Glauber dynamics of the three-state Potts model on the honeycomb bilayer

Every site of the honeycomb bilayer (each site has 3 in-plane bonds and 1 interlayer bond) has a colour a, b or c. A configuration's weight has a factor 5/3 per in-plane bond with equal colours and 9/10 per interlayer bond with equal colours. At rate 1 each site is redrawn given the rest. Bound the generator's least nonzero decay rate Δ, for all large periodic systems whose sides are multiples of 6 cells.

All bounds and ranges are rounded outwards (lower limits down, upper ones up). The percentage width comes from the printed bounds.

Dobrushin's bound. A one-site difference between two coupled copies heals at rate 1. It spreads to a neighbour no faster than its influence, the total variation by which it changes that neighbour's law. So Δ ≥ 1 − Σ influence. Throughout, outside neighbours are treated as independent, even if shared or adjacent, which only adds cases. A site's law, as one neighbour (the partner) changes, with one row for each value of its odds, up to symmetry:
other neighbours | odds a:b:c without the partner | odds if the partner is a, b, c | influence (decimals rounded up)
in-plane bond:
in-plane ab, interlayer c | 50:50:27 | 250:150:81, 150:250:81, 10:10:9 | 100/481
in-plane ab, interlayer a | 9:10:6 | 15:10:6, 27:50:18, 9:10:10 | 120/589
in-plane aa, interlayer b | 250:81:90 | 1250:243:270, 50:27:18, 250:81:150 | 0.1893
in-plane aa, interlayer a | 5:2:2 | 25:6:6, 15:10:6, 15:6:10 | 220/1147
interlayer bond:
in-plane abc | 1:1:1 | 9:10:10, 10:9:10, 10:10:9 | 1/29
in-plane aab | 25:15:9 | 15:10:6, 50:27:18, 250:150:81 | 25/589
in-plane aaa | 125:27:27 | 25:6:6, 1250:243:270, 1250:270:243 | 0.0334
Here 1 − (3·100/481 + 1·25/589) gives Δ ≥ 0.333.

Pairs. Minus the generator is a sum H of projectors hₓ = 1 − (conditional average over site x), which commute unless adjacent, so H² ≥ H + Σ{h,h′} over bonds. Also {h,h′} ≥ −c(h + h′), with c the two sites' maximal correlation given the rest. The largest distinct values:
bond | their odds without each other | joint weights | c²
in-plane | 9:10:6, 9:10:6 | [[405,270,162], [270,500,180], [162,180,180]] | 0.0408
in-plane | 9:10:6, 10:9:6 | [[150,81,54], [100,150,60], [60,54,60]] | 0.0407
in-plane | 9:10:6, 50:50:27 | [[2250,1350,729], [1500,2500,810], [900,900,810]] | 0.0420
in-plane | 50:50:27, 50:50:27 | [[2500,1500,810], [1500,2500,810], [810,810,729]] | 10000/231361
interlayer | 25:15:9, 25:15:9 | [[1875,1250,750], [1250,675,450], [750,450,243]] | 0.00169
interlayer | 25:15:9, 25:9:15 | [[375,150,250], [250,81,150], [150,54,81]] | 0.00149
interlayer | 25:15:9, 15:25:9 | [[3375,6250,2250], [2250,3375,1350], [1350,2250,729]] | 0.00162
interlayer | 25:15:9, 1:1:1 | [[225,250,250], [150,135,150], [90,90,81]] | 0.00142
So c ≤ 100/481 on in-plane bonds and 0.0412 on interlayer bonds. Then 1 − (3·100/481 + 1·0.0412) gives Δ ≥ 0.335.

Clusters. A semidefinite program shares the products in H² among the connected sets of k sites, so that each set's Σb{h,h′} + Σah is ≥ 0 for every boundary. Then Δ ≥ 1 − Σa, summed over the sets that contain a site.
k | shapes | boundary cases | Δ ≥ (each a constant) | Δ ≥ (each a depends on the neighbours) | unknowns in the latter | seconds
2 | 2 | 226 | 0.335 | 0.375 | 84 | 0.3

Upper bound. Δ ≤ ⟨H²⟩/⟨H⟩ for any test function. Take Σεₓuₓ, with u = 1, 0, 0 on a, b, c and ε changing sign across interlayer bonds only. With dₓ = hₓuₓ, the ratio is 1 + 2Σ_bonds Re(ε*ε′)⟨dd′⟩/Σ_sites |ε|²⟨d²⟩. Each average lies between its extremes over all boundary conditions of a surrounding patch:
patch | ⟨d²⟩ | ⟨dd′⟩ in-plane | ⟨dd′⟩ interlayer | Δ ≤
8 sites (0.04 s) | 0.176 to 0.224 | −0.0406 to −0.028 | 0.00488 to 0.00776 | 0.604
10 sites (0.07 s) | 0.181 to 0.222 | −0.0405 to −0.0286 | 0.00505 to 0.00766 | 0.591
12 sites (0.4 s) | 0.186 to 0.219 | −0.0404 to −0.0291 | 0.00523 to 0.00757 | 0.578
Per cell, the last is 1 + (−12·0.0291 − 4·0.00523)/(4·0.219). So 0.375 ≤ Δ ≤ 0.578, a width of 35% of the upper bound.